Grand potential of free fermions on a three-dimensional net with coordination 4 and 5 at T = 1/4

The infinite net has sites A, B, C and D in each cell (r₁,r₂,r₃). The bonds are A–B, A–C, A–C(0,−1,0), A–D, A–D(0,0,−1), B–B(1,0,0), B–C, C–D, C–D(0,1,0) and their translates, where a bare letter means cell 0. Spinless fermions hop with the one-particle matrix h, whose elements are −1 on every bond, with site energies 1 on A and −1 on B, C, D measured from the chemical potential. With Boltzmann's constant 1, bound W = −1/4 − T ln 2 − Ω, where Ω is the grand potential per site.

Bounds are rounded outwards (lower ones down, upper ones up), and the gaps between them come from the printed numbers.

Over h's eigenvalues ε, Ω = ⟨ε⟩/2 − T⟨ln 2cosh(ε/2T)⟩. So W is the mean of g(x) = (1/4) ln cosh(2√x) over the spectrum of x = h². As a sum of T ln(1 + x/ν²) over Matsubara frequencies ν, g has derivatives of alternating sign. The largest absolute row sum of h is 6, so x ≤ 36.

Summing the squares in a row of hᵏ gives the diagonal of h²ᵏ.
At A, h²: 6×1² = 6; h⁴: 6² + 2×2² + 13×1² = 57; h⁶: 13² + 2×12² + 11² + 9² + 4² + 2×3² + 11×2² + 21×1² = 758; h⁸: 57² + 42² + 38² + 32² + 28² + 22² + 3×20² + 19² + 17² + 3×16² + 2×15² + 14² + 9² + 3×7² + 3×5² + 9×4² + 7×3² + 17×2² + 32×1² = 12623.
At B, h²: 5×1² = 5; h⁴: 5² + 3² + 3×2² + 11×1² = 57; h⁶: 2×13² + 11² + 2×10² + 7² + 5² + 3×4² + 3×3² + 7×2² + 23×1² = 859; h⁸: 57² + 52² + 37² + 2×32² + 28² + 25² + 24² + 2×20² + 19² + 5×16² + 11² + 2×9² + 5×6² + 8×5² + 6×4² + 6×3² + 19×2² + 36×1² = 14721.
At C, h²: 6×1² = 6; h⁴: 6² + 3×3² + 3×2² + 8×1² = 83; h⁶: 18² + 14² + 3×13² + 12² + 2×7² + 3×4² + 3² + 10×2² + 18×1² = 1384; h⁸: 83² + 54² + 2×52² + 42² + 2×40² + 32² + 25² + 3×20² + 18² + 17² + 16² + 3×11² + 3×9² + 7² + 4×6² + 8×5² + 8×4² + 5×3² + 8×2² + 30×1² = 25129.
At D, h²: 5×1² = 5; h⁴: 5² + 2×3² + 2×2² + 10×1² = 61; h⁶: 14² + 2×13² + 12² + 9² + 7² + 3×5² + 4² + 4×3² + 8×2² + 14×1² = 981.

For k = 0, 1, …, the moments mₖ = ⟨xᵏ⟩ begin 1, 11/2, 129/2, 1991/2, 35117/2, 332493, 13151895/2, 134084834. The means of (36 − x)xᵏ begin 61/2, 267/2, 2653/2, 36559/2, 299613, 10787601/2.

A Gauss, Radau or Lobatto rule replaces the spectrum by a few weighted nodes with the same moments up to order K, fixing none, one or both ends of x's range as nodes. The others are the roots of a polynomial that is orthogonal under the weight which vanishes at those ends. The rule integrates a Hermite interpolant of g, whose remainder has one sign, so rules with a node at 0 give lower bounds and the others upper bounds.
K = 1: Lobatto gives (61/72) g(0) + (11/72) g(36), so W ≥ 0.431.
   Gauss gives g(11/2), so W ≤ 1.000.
K = 2: Radau gives (137/258) g(0) + (121/258) g(129/11), so W ≥ 0.721.
   Radau gives 0.96449 g(267/61) + (137/3858) g(36) ≈ 0.8418 + 0.1004, so W ≤ 0.943.
K = 3: Lobatto gives 0.4740 g(0) + 0.5155 g(2653/267) + 0.01050 g(36) ≈ 0 + 0.7231 + 0.0297, so W ≥ 0.752.
   Gauss, from the roots of 137x² − 2563x + 5260, gives 0.7750 g(2.347) + 0.2250 g(16.36) ≈ 0.460 + 0.416, so W ≤ 0.876.
K = 4: Radau, from the roots of 1315x² − 32362x + 141503, gives 0.34154 g(0) + 0.52582 g(5.686) + 0.13264 g(18.92) ≈ 0 + 0.5358 + 0.2655, so W ≥ 0.801.
   Radau, from the roots of 22636x² − 380437x + 680711, gives 0.7329 g(2.036) + 0.26412 g(14.771) + 0.002961 g(36) ≈ 0.3965 + 0.4618 + 0.0084, so W ≤ 0.867.
K = 5: Lobatto, from the roots of x² − 23.1384x + 92.9859, gives 0.320715 g(0) + 0.525169 g(5.1770) + 0.153392 g(17.961) + 0.000724127 g(36) ≈ 0 + 0.506 + 0.298 + 0.002, so W ≥ 0.806.
   Gauss, from the roots of 386636x³ − 11570871x² + 80064705x − 78930836, gives 0.56560 g(1.1787) + 0.3392 g(8.593) + 0.09518 g(20.16) ≈ 0.2108 + 0.4384 + 0.1972, so W ≤ 0.847.

Gaps are relative to the last row's midpoint, W ≈ 0.829, and some odd K are skipped.
K | W ≥ | W ≤ | gap/W
6 | 0.816 | 0.843 | 3.3%
7 | 0.818 | 0.835 | 2.1%
8 | 0.823 | 0.834 | 1.3%
10 | 0.8264 | 0.8312 | 0.58%
12 | 0.8275 | 0.8297 | 0.27%
14 | 0.8280 | 0.8291 | 0.13%
These rules and 14 exact moments took 0.5 s. The high-temperature series begins 11/4 − 43/2 + 15928/45 − 2387956/315 ≈ −7246, with growing terms. At K = 8, knowing only x ≤ 72 gives W ≤ 0.835, and having no ceiling W ≤ 0.835, which multiply the gap by 1.1 and 1.1.

Now reverse the hopping's sign on the bond A–D and its translates.
At A, h²: 6×1² = 6; h⁴: 6² + 2² + 13×1² = 53; h⁶: 11² + 10² + 2×9² + 8² + 6² + 2×3² + 8×2² + 21×1² = 554.
At B, h²: 5×1² = 5; h⁴: 5² + 3² + 2×2² + 11×1² = 53; h⁶: 13² + 11² + 2×10² + 9² + 2×4² + 4×3² + 5×2² + 24×1² = 683.
At C, h²: 6×1² = 6; h⁴: 6² + 3² + 2×2² + 10×1² = 63; h⁶: 3×11² + 3×10² + 2×4² + 2×3² + 8×2² + 19×1² = 764.
At D, h²: 5×1² = 5; h⁴: 5² + 2² + 12×1² = 41; h⁶: 11² + 10² + 9² + 6² + 5² + 2×3² + 5×2² + 20×1² = 421.
The moments become 1, 11/2, 105/2, 1211/2, 15517/2, 106363, …, first differing at m₂. With the same K for both models, it takes K = 5 to prove that this lowers Ω, by W ≥ 0.850 against the old bound, W ≤ 0.847.